Two charged anyons with statistics parameter 2/3 in a trap, between two solvable couplings

Two anyons in a plane gain the phase exp(iπα), α = 2/3, on exchange, and their wavefunction vanishes at contact. They have H = ½(p₁² + p₂² + r₁² + r₂²) + V in oscillator units, with V = 1/r at distance r. E is the lowest level with relative angular momentum −2 + α and an unexcited centre of mass.

Bounds are rounded outwards (lower ones down, upper ones up), and λ's fraction of the way between the solvable couplings is rounded down. Relative errors come from the printed numbers.

Write the state as f(r) times the free r^(4/3) exp(−r²/4). On f, H = 10/3 + K + V, and means ⟨…⟩ have the weight r^(11/3) exp(−r²/2). Here Krᵏ = k rᵏ − k(k + 8/3) rᵏ⁻². With V = λ/r and ε = E − 10/3, f = Σcₖrᵏ needs k(k + 8/3)cₖ = λcₖ₋₁ + (k − 2 − ε)cₖ₋₂, with c₀ = 1.

At λ = 0, f = 1 has ε = 0.

To end at degree 1 the series needs ε = 1, and then c₁ = (3/11)λ and c₂ = −3/28 + (9/308)λ². The largest zero of c₂, λ² = 11/3, λ ≈ 1.91485, gives the nodeless ground state f ≈ 1 + 0.5222r.

ε(λ) is concave, being a minimum of linear functions, and λ = 1 lies at least 0.52223 of the way from 0 to 1.91485, so ε ≥ 0.52223 ≥ 0.522. The two exact states, used as trial states, give the tangents 1 × 0.55864 ≤ 0.559 and 1 − 0.91485 × 0.48995 ≤ 0.552, whose slopes are their means of 1/r. The chord can be rescaled. Give the first problem 0.5 of the relative kinetic energy and 0.405 of the trap, and the second the rest. They use 1.91485(0.5³ × 0.595)^¼ ≈ 1.0000 of λ, so ε ≥ (7/3)√(0.5 × 0.405) + (10/3)√(0.5 × 0.595) − 7/3 ≥ 0.5347.

At λ = 1 itself, take ε = 0.272, the best from a scan, and stop at degree 1, working with exact coefficients and rounding only for display:
f ≈ 1 + (3/11)r
(K + V − 0.272)f ≈ 0.0007273 + 0.1985r.
Both are positive, so Barta gives ε ≥ 0.272.

⟨Krᵏ⟩ = 0 and ⟨r⟩ = μ = √2 Γ(17/6)/Γ(7/3) ≈ 2.048363 give ⟨r²⟩ = 14/3. So Barta's unrounded f has ⟨f²⟩ ≈ 2.4644, mean 0.272 + 0.268025 and variance 0.003050. The second level is 2 at λ = 0, and it rises with λ, so Temple subtracts 0.003050/(2 − 0.540025).

Against the estimate ε ≈ 0.53854526 from 14 powers:
method | ε | relative error
chord | ≥ 0.522 | 3.1%
rescaled chord | ≥ 0.5347 | 0.71%
series of degree 1 | ≥ 0.272 | 49%
Temple | ≥ 0.53793 | 0.11%
better tangent | ≤ 0.552 | 2.5%
mean of Barta's f | ≤ 0.5401 | 0.29%
Hence 3.87126 ≤ E ≤ 3.8735.